Moments of a positive wave function for a hindered plane rotor

(a) A plane rotor has H = −d²/dθ² + V with V = −2 cos θ − (9/2) cos 2θ, on 2π-periodic functions and in units of its rotational constant. E₀ is its lowest energy. Enclose E₀ by the method of Handy and Bessis, with no trial state.
(b) As in (a), with V = −10 cos θ − (9/2) cos 2θ.

Bounds are rounded outwards (lower ones down, upper ones up). Gaps and percentages come from the rounded numbers as printed.

(a) The ground state has no node, so work among states even in θ. With c = cos θ ∈ [−1, 1], V = −9c² − 2c + 9/2.

The lowest eigenfunction ψ is positive, so μₙ = (cⁿ e^(3c), ψ) are moments of a positive measure; set μ₀ = 1. Moving H onto the test function gives Eμₙ = (H(cⁿ e^(3c)), ψ), which fixes each next moment.

Eμ₀ = μ₁ − 9μ₀/2 gives μ₁ = (2E + 9)/2. As c + 1 ≥ 0, μ₀ + μ₁ ≥ 0, that is E ≥ −5.5. As 1 − c ≥ 0, μ₀ − μ₁ ≥ 0, that is E ≤ −3.5.

Eμ₁ = −6μ₀ − 7μ₁/2 + 7μ₂ gives μ₂ = (4E² + 32E + 87)/28. By Cauchy–Schwarz, μ₀μ₂ − μ₁² ≥ 0, that is −6E² − 55E − 120 ≥ 0. Its real zeros are near −5.59 and −3.579867. It is negative on [−3.5798, −3.5], so E₀ < −3.5798.

Eμ₂ = −2μ₀ − 12μ₁ − μ₂/2 + 13μ₃ gives μ₃ = (8E³ + 68E² + 878E + 3223)/728. By Cauchy–Schwarz with weight 1 + c, (μ₀ + μ₁)(μ₂ + μ₃) − (μ₁ + μ₂)² ≥ 0, that is −24E⁴ − 804E³ − 7942E² − 30955E − 41863 ≥ 0. Its real zeros are near −19.9, −5.58, −4.5751 and −3.43. It is negative on [−5.5, −4.58], so E₀ > −4.58. By Cauchy–Schwarz with weight 1 − c, (μ₀ − μ₁)(μ₂ − μ₃) − (μ₁ − μ₂)² ≥ 0, that is −24E⁴ − 132E³ + 682E² + 4941E + 6829 ≥ 0. Its real zeros are near −5.67, −3.587679, −2.31 and 6.06. It is negative on [−3.5876, −3.5798], so E₀ < −3.5876.

Eμ₃ = −6μ₁ − 18μ₂ + 9μ₃/2 + 19μ₄ gives μ₄ = (16E⁴ + 64E³ + 4888E² + 37232E + 91737)/27664. By Cauchy–Schwarz with weight 1 − c², (μ₀ − μ₂)(μ₂ − μ₄) − (μ₁ − μ₃)² ≥ 0, that is −96E⁶ − 2672E⁵ − 11472E⁴ + 89752E³ + 766058E² + 1753617E + 1095164 ≥ 0. Its real zeros are near −20.7, −5.57, −3.9891, −3.52336, −1.02 and 6.93. It is negative on [−4.58, −3.99], so E₀ > −3.99. As (1 − c)⁴ ≥ 0, μ₀ − 4μ₁ + 6μ₂ − 4μ₃ + μ₄ ≥ 0, that is 16E⁴ − 1152E³ + 18264E² − 17184E − 352711 ≥ 0. Its real zeros are near −3.588332, 6.29, 19.7 and 49.6. It is negative on [−3.5883, −3.5876], so E₀ < −3.5883.

So −3.9900 ≤ E₀ ≤ −3.5883, a gap of 14% of the zero-point energy (2.91). Numerically (uncertified) E₀ ≈ −3.58938. On the same scale the lower bounds −5.5000, −4.5800 and −3.9900 miss it by 66%, 34% and 14%, and the upper bounds −3.5000, −3.5798, −3.5876 and −3.5883 by 3.1%, 0.33%, 0.061% and 0.037%.

(b) With c = cos θ ∈ [−1, 1], V = −9c² − 10c + 9/2.

Eμ₀ = −9μ₀/2 − 7μ₁ gives μ₁ = (−2E − 9)/14. As 1 − c ≥ 0, μ₀ − μ₁ ≥ 0, that is E ≥ −11.5. As c + 1 ≥ 0, μ₀ + μ₁ ≥ 0, that is E ≤ 2.5.

Eμ₁ = −6μ₀ − 7μ₁/2 − μ₂ gives μ₂ = (4E² + 32E − 105)/28. As (c + 1)(1 − c) ≥ 0, μ₀ − μ₂ ≥ 0, that is −4E² − 32E + 133 ≥ 0. Its real zeros are near −11.01783 and 3.02. It is negative on [−11.5, −11.018], so E₀ > −11.018. By Cauchy–Schwarz, μ₀μ₂ − μ₁² ≥ 0, that is 6E² + 47E − 204 ≥ 0. Its real zeros are near −10.940930 and 3.11. It is negative on [−10.9409, 2.5], so E₀ < −10.9409.

Eμ₂ = −2μ₀ − 12μ₁ − μ₂/2 + 5μ₃ gives μ₃ = (8E³ + 68E² − 274E − 425)/280. By Cauchy–Schwarz with weight 1 + c, (μ₀ + μ₁)(μ₂ + μ₃) − (μ₁ + μ₂)² ≥ 0, that is −24E⁴ − 324E³ + 362E² + 9405E − 20755 ≥ 0. Its real zeros are near −10.951495, −8.61, 2.94 and 3.12. It is negative on [−11.018, −10.9515], so E₀ > −10.9515. By Cauchy–Schwarz with weight 1 − c, (μ₀ − μ₁)(μ₂ − μ₃) − (μ₁ − μ₂)² ≥ 0, that is −24E⁴ − 420E³ − 614E² + 10933E − 13055 ≥ 0. Its real zeros are near −11.1, −10.947768, 1.43 and 3.13. It is negative on [−10.9477, −10.9409], so E₀ < −10.9477.

Eμ₃ = −6μ₁ − 18μ₂ + 9μ₃/2 + 11μ₄ gives μ₄ = (16E⁴ + 64E³ + 280E² + 12656E − 36135)/6160. By Cauchy–Schwarz with weight 1 − c², (μ₀ − μ₂)(μ₂ − μ₄) − (μ₁ − μ₃)² ≥ 0, that is −96E⁶ − 2032E⁵ − 5520E⁴ + 91736E³ + 200266E² − 1770375E + 2002000 ≥ 0. Its real zeros are near −10.948380, −10.0, −9.10, 1.60, 3.12 and 4.19. It is negative on [−10.9515, −10.9484], so E₀ > −10.9484. As (1 − c)⁴ ≥ 0, μ₀ − 4μ₁ + 6μ₂ − 4μ₃ + μ₄ ≥ 0, that is 16E⁴ − 640E³ − 424E² + 82528E − 115335 ≥ 0. Its real zeros are near −10.947989, 1.43, 12.4 and 37.1. It is negative on [−10.9479, −10.9477], so E₀ < −10.9479.

So −10.94840 ≤ E₀ ≤ −10.94790, a gap of 0.014% of the zero-point energy (3.55). Numerically (uncertified) E₀ ≈ −10.948097. On the same scale the lower bounds −11.50000, −11.01800, −10.95150 and −10.94840 miss it by 16%, 2.0%, 0.096% and 0.0085%, and the upper bounds 2.50000, −10.94090, −10.94770 and −10.94790 by 379%, 0.20%, 0.011% and 0.0055%.